A one-dimensional complex A₄B with contact forces

The real line holds four bosons A of mass 1 and charge −1 and one particle B of mass 9 and charge 4. H = Σpᵢ²/2mᵢ + Σgᵢⱼδ(xᵢ − xⱼ) over ten pairs (ħ = 1), with the charges' products g(AA) = 1 and g(AB) = −4. Is A₄B stable, and where is the bottom E of its spectrum?

Decimal bounds, including those on the margin of stability, are rounded outwards (lower ones down, upper ones up). Percentages come from the printed bounds.

A pair of reduced mass μ has the cusp exp(−κ|x|), with κ = −μg: κ(AA) = −1 × 1/2 = −1/2 and κ(AB) = 4 × 9/10 = 18/5. So AB is bound at −½ × 18/5 × 4 = −36/5.

Hall–Post: the internal kinetic energy is the sum of the pairs' relative ones with weights (mᵢ + mⱼ)/13, and each weight divides that pair's energy. Dropping the AA repulsion leaves E ≥ −4 × (36/5)/(10/13) = −936/25 = −37.4400.

Barta: E is at least the least Hψ/ψ of any positive ψ. The product ψ of the ten cusps cancels every δ, and decays in each gap at the rate a = Σκ of the pairs spanning it. With vᵢ = −∂ᵢ ln ψ/mᵢ, the three orderings up to reflection have
ordering | a | v | Hψ/ψ = −Σ½mv² | probability
AAAAB | 21/10, 26/5, 93/10, 72/5 | −21/10, −31/10, −41/10, −51/10, 8/5 | −441/200 − 961/200 − 1681/200 − 2601/200 − 288/25 = −1997/50 | 91/1273
AAABA | 21/10, 26/5, 93/10, 21/10 | −21/10, −31/10, −41/10, 4/5, 21/10 | −441/200 − 961/200 − 1681/200 − 72/25 − 441/200 = −41/2 | 624/1273
AABAA | 21/10, 26/5, 26/5, 21/10 | −21/10, −31/10, 0, 31/10, 21/10 | −441/200 − 961/200 − 961/200 − 441/200 = −701/50 | 558/1273
The least value, in AAAAB, proves E ≥ −1997/50 = −39.9400. The probabilities go as 1/Πa, halved for AABAA with no separate mirror image, and averaging gives E ≤ −12763/670 ≤ −19.0492.

The v need not be a gradient. Squaring ∂ᵢ + mᵢvᵢ proves E ≥ −max Σ½mv² whenever the separation speeds of two neighbours, before and after their exchange, add up to at least −2g: −2 for AA and 8 for AB. The optimum rounds to this, with v reversed and negated in mirror images.
ordering | v | Σ½mv²
AAAAB | −0.98, −1.98, −2.98, −3.98, 1.1 | 20.2458
AAABA | −1.81, −2.81, −3.81, 0.55, 3.47 | 20.22585
AABAA | −2.64, −3.64, 0, 3.64, 2.64 | 20.2192
In AAABA, for instance, AA has 2 × (−1) = −2, AB has 4.36 + 3.64 = 8 with AABAA and BA has 2.92 + 5.08 = 8 with AAAAB. Hence E ≥ −20.2458.

For an upper bound, let the rate in a gap depend freely on the two groups that it separates: a = 2.5 for A–A₃B, 12.9 for B–A₄, 5.6 for A₂–A₂B and 9.2 for AB–A₃.
ordering | probability | v | Σ½mv² | contacts Σga
AAAAB | 0.0962 | −2.5, −3.1, −3.6, −3.7, 43/30 | 30.50 | 2.5 + 5.6 + 9.2 − 51.6 = −34.3
AAABA | 0.4962 | −2.5, −3.1, −3.6, 67/90, 2.5 | 20.03 | 2.5 + 5.6 − 36.8 − 10 = −38.7
AABAA | 0.4076 | −2.5, −3.1, 0, 3.1, 2.5 | 15.86 | 2.5 − 22.4 − 22.4 + 2.5 = −39.8
The unrounded entries give E ≤ −19.3886, and sums of 3, 8 and 24 such functions, with identical particles told apart and then symmetrized, give −19.5610, −19.6366 and −19.6835 (13 s).

Against E ≤ −19.6835, relative gaps are 90% for Hall–Post, 103% for Barta and 2.8% for the unrounded v, whose bound is −20.2271 (10 ms). Dropping the AA repulsion lowers that to −29.000. Uncertified, the optimum's multipliers (and the trial state) give probability 0.495 (0.500) to AAABA, 0.332 (0.377) to AABAA and 0.173 (0.123) to AAAAB, while ⟨δ⟩ is 1.11 (1.24) for AA and 2.94 (2.93) for AB.

The same bound on the fragments gives thresholds of at least −17.0847 for A + A₃B, at least −12.8197 for A₂ + A₂B, −36/5 for AB + A₃ and 0 for B + A₄. So A₄B is stable, by at least 2.5988, or about 13% of |E|.